Intensity-dependent Rabi model with a Stark term and a Kerr term: which of two sectors lies lower

A doublet (σz = ±1, σ₊ = σ₋† = |↑⟩⟨↓|) couples to an untruncated oscillator a. In units of a's quantum,
H = a†a + 0.1σz + 0.5σz a†a + 0.2a†²a² + 0.2(a√(a†a) + √(a†a)a†)(σ₊ + σ₋).
E₁ is the lowest energy among the states that H connects to |0,↓⟩ (no quanta), and E₂ the same for |0,↑⟩. Enclose E₂ − E₁.

Bounds, which may include a small safety margin, are rounded outwards (lower ones down, upper ones up), and pivots are rounded down. Gaps come from the printed numbers.

First sector. a√(a†a)σ₊ annihilates |0,↓⟩, and √(a†a)a†σ₊ and √(a†a)a†σ₋ alternately generate |0,↓⟩, |1,↑⟩, |2,↓⟩, |3,↑⟩, |4,↓⟩, …. In this chain d(n) = ⟨n|H|n⟩ and β(n) = ⟨n−1|H|n⟩², counting sites from 0.
|2j,↓⟩: d(2j) = 2j − 0.1 − 0.5(2j) + 0.2(2j)(2j−1) = 0.8j² + 0.6j − 0.1, β(2j) = 0.04(2j)².
|2j+1,↑⟩: d(2j+1) = (2j+1) + 0.1 + 0.5(2j+1) + 0.2(2j+1)(2j) = 0.8j² + 3.4j + 1.6, β(2j+1) = 0.04(2j+1)².
Thus d = −0.1, 1.6, 1.3, 5.8, 4.3, 11.6, 8.9, 19, … and β = 0, 0.04, 0.16, 0.36, 0.64, 1, 1.44, 1.96, ….

Second sector. a√(a†a)σ₋ annihilates |0,↑⟩, and √(a†a)a†σ₋ and √(a†a)a†σ₊ alternately generate |0,↑⟩, |1,↓⟩, |2,↑⟩, |3,↓⟩, |4,↑⟩, ….
|2j,↑⟩: d(2j) = 2j + 0.1 + 0.5(2j) + 0.2(2j)(2j−1) = 0.8j² + 2.6j + 0.1, β(2j) = 0.04(2j)².
|2j+1,↓⟩: d(2j+1) = (2j+1) − 0.1 − 0.5(2j+1) + 0.2(2j+1)(2j) = 0.8j² + 1.4j + 0.4, β(2j+1) = 0.04(2j+1)².
Thus d = 0.1, 0.4, 3.5, 2.6, 8.5, 6.4, 15.1, 11.8, … and β = 0, 0.04, 0.16, 0.36, 0.64, 1, 1.44, 1.96, ….

In the first sector, ψ = (20, −2, 1) has Σψ² = 405 and Σdψ² = −40 + 6.4 + 1.3 = −32.3, and the links subtract 2(40√0.04 + 2√0.16) ≥ 17.6, so ⟨H⟩ ≤ (−32.3 − 17.6)/405 ≤ −0.123. For any weight q > 0, a link can lower the energy by at most qψ(n)² + (β/q)ψ(n−1)², by a completed square. So H ≥ diag R, with R(n) = d(n) − q(n) − β(n+1)/q(n+1) and q(0) = 0. In the second sector, q(2j) = 0.8(2j) and q(2j+1) = 0.8(2j+1) give
R(2j) = 0.8j² + 2.6j + 0.1 − 0.8(2j) − 0.05(2j+1) = 0.8j² + 0.9j + 0.05,
R(2j+1) = 0.8j² + 1.4j + 0.4 − 0.8(2j+1) − 0.05(2j+2) = 0.8j² − 0.3j − 0.5.
Beyond site 3, R(n) ≥ R(5) = 2.1 ≥ x = −0.012, so there the pivots of H − x, eliminated inwards by p(n) = d(n) − x − β(n+1)/p(n+1), are at least q(n). From q(4) = 3.2, rounding down:
p(3): 2.612 − 0.64/3.2 → 2.412
p(2): 3.512 − 0.36/2.412 → 3.362
p(1): 0.412 − 0.16/3.362 → 0.364
p(0): 0.112 − 0.04/0.364 → 0.002
All are positive, so E₂ ≥ −0.012 > −0.123 ≥ E₁.

Conversely, for E₂, ψ = (20, −11, 1) has Σψ² = 522 and Σdψ² = 40 + 48.4 + 3.5 = 91.9, and the links subtract 2(220√0.04 + 11√0.16) ≥ 96.8, so ⟨H⟩ ≤ (91.9 − 96.8)/522 ≤ −0.009. For E₁, q(2j) = 0.64(2j) and q(2j+1) = 1.6(2j+1) give
R(2j) = 0.8j² + 0.6j − 0.1 − 0.64(2j) − 0.025(2j+1) = 0.8j² − 0.73j − 0.125,
R(2j+1) = 0.8j² + 3.4j + 1.6 − 1.6(2j+1) − 0.0625(2j+2) = 0.8j² + 0.075j − 0.125.
Beyond site 3, R(n) ≥ R(4) = 1.615 ≥ x = −0.126, and from q(4) = 2.56:
p(3): 5.926 − 0.64/2.56 → 5.676
p(2): 1.426 − 0.36/5.676 → 1.362
p(1): 1.726 − 0.16/1.362 → 1.608
p(0): 0.026 − 0.04/1.608 → 0.001
Hence 0.111 ≤ E₂ − E₁ ≤ −0.009 + 0.126 = 0.117.

With more digits, and the two gaps' sum relative to the splitting of about 0.115:
last site kept | E₁ | E₂ | both gaps/splitting | decided | time
1 | [−0.1251, −0.1232] | [−0.024, 0.001] | 0.23 | yes | 7 ms
2 | [−0.124901, −0.124806] | [−0.01030, −0.00981] | 0.0051 | yes | 6 ms
3 | [−0.1248855, −0.1248819] | [−0.010290, −0.010251] | 3.7e-4 | yes | 6 ms
4 | [−0.124884013, −0.124883953] | [−0.01026537, −0.01026494] | 4.3e-6 | yes | 4 ms
So 0.11461858 ≤ E₂ − E₁ ≤ 0.11461908 from the last row, against 0.2 without the coupling. The last row's upper states have ⟨a†a⟩ ≈ 0.0179 and ⟨σz⟩ ≈ −0.970, against ⟨a†a⟩ ≈ 0.239 and ⟨σz⟩ ≈ 0.535 (uncertified).

With the couplings scaled by λ:
λ | E₂ − E₁
0.25 | [0.193, 0.194]
0.5 | [0.174, 0.175]
0.75 | [0.147, 0.148]
1 | [0.114, 0.115]
1.25 | [0.0786, 0.0787]
1.5 | [0.0411, 0.0412]
2 | [−0.0316, −0.0315]
Both levels are continuous in λ, so they cross between λ = 1.5 and 2.